Solvable potentials from below for a Coulomb-plus-linear potential in three dimensions

(a) A particle in three dimensions has H = −∇² + V with V = r/2 − 6/r (ħ²/2m = 1). E₀ < E₁ < … are its levels with angular momentum ℓ = 3. Bound the first levels from below, each by its own solvable potential, and enclose the spacing E₁ − E₀.
(b) As in (a), with V = r − 6/r.
(c) As in (a), with V = 2r − 6/r.

Bounds are rounded outwards (lower ones down, upper ones up). Percentages and bounds on E₁ − E₀ come from the rounded numbers as printed.

(a) Writing ψ = r³Yf(r), with Y a spherical harmonic, makes f a radial function in 9 dimensions, with ∇²f = f″ + 8f′/r and weight r⁸.

By the min–max principle, V ≥ V₀ + C everywhere puts each level at least C above the matching level of V₀. The best V₀ can differ for each n.

Level n = 0. The Coulomb potential V₀ = −32/(3r) has levels eₙ = −256/(9(n + 4)²). Since
  r(V − V₀ − 61/20) = r²/2 − 61r/20 + 14/3 = (1/2)(r − 61/20)² + 37/2400 ≥ 0
min–max gives E₀ ≥ −16/9 + 61/20 = 229/180.

Level n = 1. The Coulomb potential V₀ = −12/r has levels eₙ = −36/(n + 4)². Since
  r(V − V₀ − 24/7) = r²/2 − 24r/7 + 6 = (1/2)(r − 24/7)² + 6/49 ≥ 0
min–max gives E₁ ≥ −36/25 + 24/7 = 348/175.

Level n = 2. The Coulomb potential V₀ = −16/r has levels eₙ = −64/(n + 4)². Since
  r(V − V₀ − 40/9) = r²/2 − 40r/9 + 10 = (1/2)(r − 40/9)² + 10/81 ≥ 0
min–max gives E₂ ≥ −16/9 + 40/9 = 8/3.

Upper bounds. The eigenvalues of H on any two-dimensional subspace, its Ritz values, lie above E₀ and E₁ in turn. Take φ = r^(5/2) e^(−2r) and the orthogonal χ = (r − 7/2)φ. Matrix elements are taken as (g, Hh) = ∫(g′h′ + Vgh). Averaging over the normalized φ², ⟨rⁿ⁺¹⟩/⟨rⁿ⟩ = (n + 14)/4, so ⟨1/r²⟩ = 4/39, ⟨1/r⟩ = 4/13, ⟨r⟩ = 7/2, ⟨r²⟩ = 105/8 and ⟨r³⟩ = 105/2. Then
  (φ, Hφ) = ⟨r/2 + 4 − 16/r + 25/(4r²)⟩ = 7/4 + 4 − 64/13 + 25/39 = 229/156
  (φ, Hχ) = ⟨r²/2 + 9r/4 − 32 + 259/(4r) − 175/(8r²)⟩ = 105/16 + 63/8 − 32 + 259/13 − 175/78 = 73/624
  (χ, Hχ) = ⟨r³/2 + r²/2 − 335r/8 + 749/4 − 1029/(4r) + 1225/(16r²)⟩ = 105/4 + 105/16 − 2345/16 + 749/4 − 1029/13 + 1225/156 = 343/156
  ‖χ‖² = ⟨r² − 7r + 49/4⟩ = 105/8 − 49/2 + 49/4 = 7/8
The Ritz values solve (E − 229/156)(E − 98/39) = 5329/340704, so E₀ ≤ 207/104 − √((163/312)² + 5329/340704) < 1.46 and E₁ ≤ 207/104 + √((163/312)² + 5329/340704) < 2.53.

So 1.27 ≤ E₀ ≤ 1.46 and 1.98 ≤ E₁ ≤ 2.53, which gives 0.52 ≤ E₁ − E₀ ≤ 1.26. Numerically (not certified) the levels are 1.436, 2.501 and 3.409, so the lower bounds 1.27, 1.98 and 2.66 miss by 16%, 49% and 70% of the first spacing.

(b) Level n = 0. The Coulomb potential V₀ = −12/r has levels eₙ = −36/(n + 4)². Since
  r(V − V₀ − 39/8) = r² − 39r/8 + 6 = (r − 39/16)² + 15/256 ≥ 0
min–max gives E₀ ≥ −9/4 + 39/8 = 21/8.

Level n = 1. The Coulomb potential V₀ = −16/r has levels eₙ = −64/(n + 4)². Since
  r(V − V₀ − 158/25) = r² − 158r/25 + 10 = (r − 79/25)² + 9/625 ≥ 0
min–max gives E₁ ≥ −64/25 + 158/25 = 94/25.

Level n = 2. The Coulomb potential V₀ = −16/r has levels eₙ = −64/(n + 4)². Since
  r(V − V₀ − 25/4) = r² − 25r/4 + 10 = (r − 25/8)² + 15/64 ≥ 0
min–max gives E₂ ≥ −16/9 + 25/4 = 161/36.

Upper bounds. Take φ = r^(3/2) e^(−2r) and the orthogonal χ = (r − 3)φ. Averaging over the normalized φ², ⟨rⁿ⁺¹⟩/⟨rⁿ⟩ = (n + 12)/4, so ⟨1/r²⟩ = 8/55, ⟨1/r⟩ = 4/11, ⟨r⟩ = 3, ⟨r²⟩ = 39/4 and ⟨r³⟩ = 273/8. Then
  (φ, Hφ) = ⟨r + 4 − 12/r + 9/(4r²)⟩ = 3 + 4 − 48/11 + 18/55 = 163/55
  (φ, Hχ) = ⟨r² + r − 26 + 159/(4r) − 27/(4r²)⟩ = 39/4 + 3 − 26 + 159/11 − 54/55 = 49/220
  (χ, Hχ) = ⟨r³ − 2r² − 31r + 505/4 − 261/(2r) + 81/(4r²)⟩ = 273/8 − 39/2 − 93 + 505/4 − 522/11 + 162/55 = 1481/440
  ‖χ‖² = ⟨r² − 6r + 9⟩ = 39/4 − 18 + 9 = 3/4
The Ritz values solve (E − 163/55)(E − 1481/330) = 2401/36300, so E₀ ≤ 2459/660 − √((503/660)² + 2401/36300) < 2.93 and E₁ ≤ 2459/660 + √((503/660)² + 2401/36300) < 4.54.

So 2.62 ≤ E₀ ≤ 2.93 and 3.76 ≤ E₁ ≤ 4.54, which gives 0.83 ≤ E₁ − E₀ ≤ 1.92. Numerically (not certified) the levels are 2.918, 4.499 and 5.873, so the lower bounds 2.62, 3.76 and 4.47 miss by 19%, 47% and 89% of the first spacing.

(c) Level n = 0. The Coulomb potential V₀ = −16/r has levels eₙ = −64/(n + 4)². Since
  r(V − V₀ − 134/15) = 2r² − 134r/15 + 10 = 2(r − 67/30)² + 11/450 ≥ 0
min–max gives E₀ ≥ −4 + 134/15 = 74/15.

Level n = 1. The Coulomb potential V₀ = −20/r has levels eₙ = −100/(n + 4)². Since
  r(V − V₀ − 21/2) = 2r² − 21r/2 + 14 = 2(r − 21/8)² + 7/32 ≥ 0
min–max gives E₁ ≥ −4 + 21/2 = 13/2.

Level n = 2. The Coulomb potential V₀ = −24/r has levels eₙ = −144/(n + 4)². Since
  r(V − V₀ − 12) = 2r² − 12r + 18 = 2(r − 3)² ≥ 0
min–max gives E₂ ≥ −4 + 12 = 8.

Upper bounds. Take φ = r³ e^(−3r) and the orthogonal χ = (r − 5/2)φ. Averaging over the normalized φ², ⟨rⁿ⁺¹⟩/⟨rⁿ⟩ = (n + 15)/6, so ⟨1/r²⟩ = 18/91, ⟨1/r⟩ = 3/7, ⟨r⟩ = 5/2, ⟨r²⟩ = 20/3 and ⟨r³⟩ = 170/9. Then
  (φ, Hφ) = ⟨2r + 9 − 24/r + 9/r²⟩ = 5 + 9 − 72/7 + 162/91 = 500/91
  (φ, Hχ) = ⟨2r² + 4r − 99/2 + 72/r − 45/(2r²)⟩ = 40/3 + 10 − 99/2 + 216/7 − 405/91 = 131/546
  (χ, Hχ) = ⟨2r³ − r² − 125r/2 + 829/4 − 210/r + 225/(4r²)⟩ = 340/9 − 20/3 − 625/4 + 829/4 − 90 + 2025/182 = 5303/1638
  ‖χ‖² = ⟨r² − 5r + 25/4⟩ = 20/3 − 25/2 + 25/4 = 5/12
The Ritz values solve (E − 500/91)(E − 10606/1365) = 17161/124215, so E₀ ≤ 9053/1365 − √((1553/1365)² + 17161/124215) < 5.44 and E₁ ≤ 9053/1365 + √((1553/1365)² + 17161/124215) < 7.83.

So 4.93 ≤ E₀ ≤ 5.44 and 6.50 ≤ E₁ ≤ 7.83, which gives 1.06 ≤ E₁ − E₀ ≤ 2.90. Numerically (not certified) the levels are 5.394, 7.782 and 9.885, so the lower bounds 4.93, 6.50 and 8.00 miss by 19%, 54% and 79% of the first spacing.